11 repelling beads joined by 11 springs into a ring of 11

Classical beads a to k move in three dimensions. Each of the springs ab, ak, bc, cd, de, ef, fg, gh, hi, ij, jk has the energy r²/2, and each of the 55 pairs of beads adds 1/r, r being their distance. Springs can cross. Enclose the lowest energy E₀.

Bounds are rounded outwards (lower ones down, upper ones up), the best c down, and energies in other dimensions up. Gaps come from the printed bounds.

For any w > 0, 1/r ≥ m(w) − wr²/2 with m = (3/2)w^(1/3), and equality at w = 1/r³. Giving each pair a weight w leaves Σ m(w) plus a quadratic form in the positions, with the matrix Ω = L − L(w), where L is the springs' graph Laplacian and L(w) that of the weights. So Ω ⪰ 0 proves E₀ ≥ Σ m(w).

Equal weights. The degrees are 2, 2, 2, 2, 2, 2, 2, 2, 2, 2, 2, and det(λ − L) = λ(λ⁵ − 11λ⁴ + 44λ³ − 77λ² + 55λ − 11)². Its lowest nonzero root, 0.3175, must cover the eigenvalue 11w of L(w), so w = 0.02886 (rounded down) and E₀ ≥ 25.30.

Paths. There are 11, 11, 11, 11, 11 pairs at graph distances D = 1, 2, 3, 4, 5. Try w = c/D³. By Cauchy–Schwarz a pair's r² is at most D times the sum of r² along a shortest path, so it loads each spring there by c/D², shared equally among such paths. The loads, divided by c, are
ab ak bc cd de ef fg gh hi ij jk: 1 + 2/4 + 3/9 + 4/16 + 5/25 = 2.2833
Loads up to 1 keep Ω ⪰ 0, so c ≈ 0.4380. The unrounded c gives m ≈ 1.1391, 0.5696, 0.3797, 0.2848, 0.2278 and E₀ ≥ 28.61. Testing Ω directly allows c = 0.5029, for 29.96.

Free weights. E is convex in the Gram matrix of the beads, so its minimum in 10 dimensions is easy to find, and its unrounded distances give the best w, here rounded down.
pairs | D | r | w | m
ab ak bc cd de ef fg gh hi ij jk | 1 | 1.355 | 0.401 | 1.1061
ac aj bd bk ce df eg fh gi hj ik | 2 | 2.600 | 0.0568 | 0.5766
ad ai be bj cf ck dg eh fi gj hk | 3 | 3.635 | 0.0208 | 0.4125
ae ah bf bi cg cj dh dk ei fj gk | 4 | 4.375 | 0.0119 | 0.3425
af ag bg bh ch ci di dj ej ek fk | 5 | 4.761 | 0.00926 | 0.3150
Ω has the diagonal 1, 1, 1, 1, 1, 1, 1, 1, 1, 1, 1, and exact elimination finds only the positive pivots 1.00, 0.642, 0.500, 0.411, 0.340, 0.274, 0.203, 0.120, 0.03, 0.01. So E₀ ≥ 30.279. Weights of 14 digits (<0.01 s) give 30.297914, and with the best of 150 descents in 3D,
30.297914 ≤ E₀ ≤ 30.297915.

Relative to the upper bound, the gap is 16% with equal weights, 5.6% with paths, 1.1% with the best c and under 0.0001% with free weights. The relaxed optimum spans 2 dimensions (numerically), with Σx² = 31.8, 31.8 along its principal axes. In a ground state the form ½ Σ Ω_ij x_i·x_j of the 14-digit weights can't exceed their gap, 1×10⁻⁶. Past its lowest 3, the eigenvalues of that Ω exceed 0.39, so the squared distances from a plane sum to at most 6×10⁻⁶. In 1D the best found is 41.673.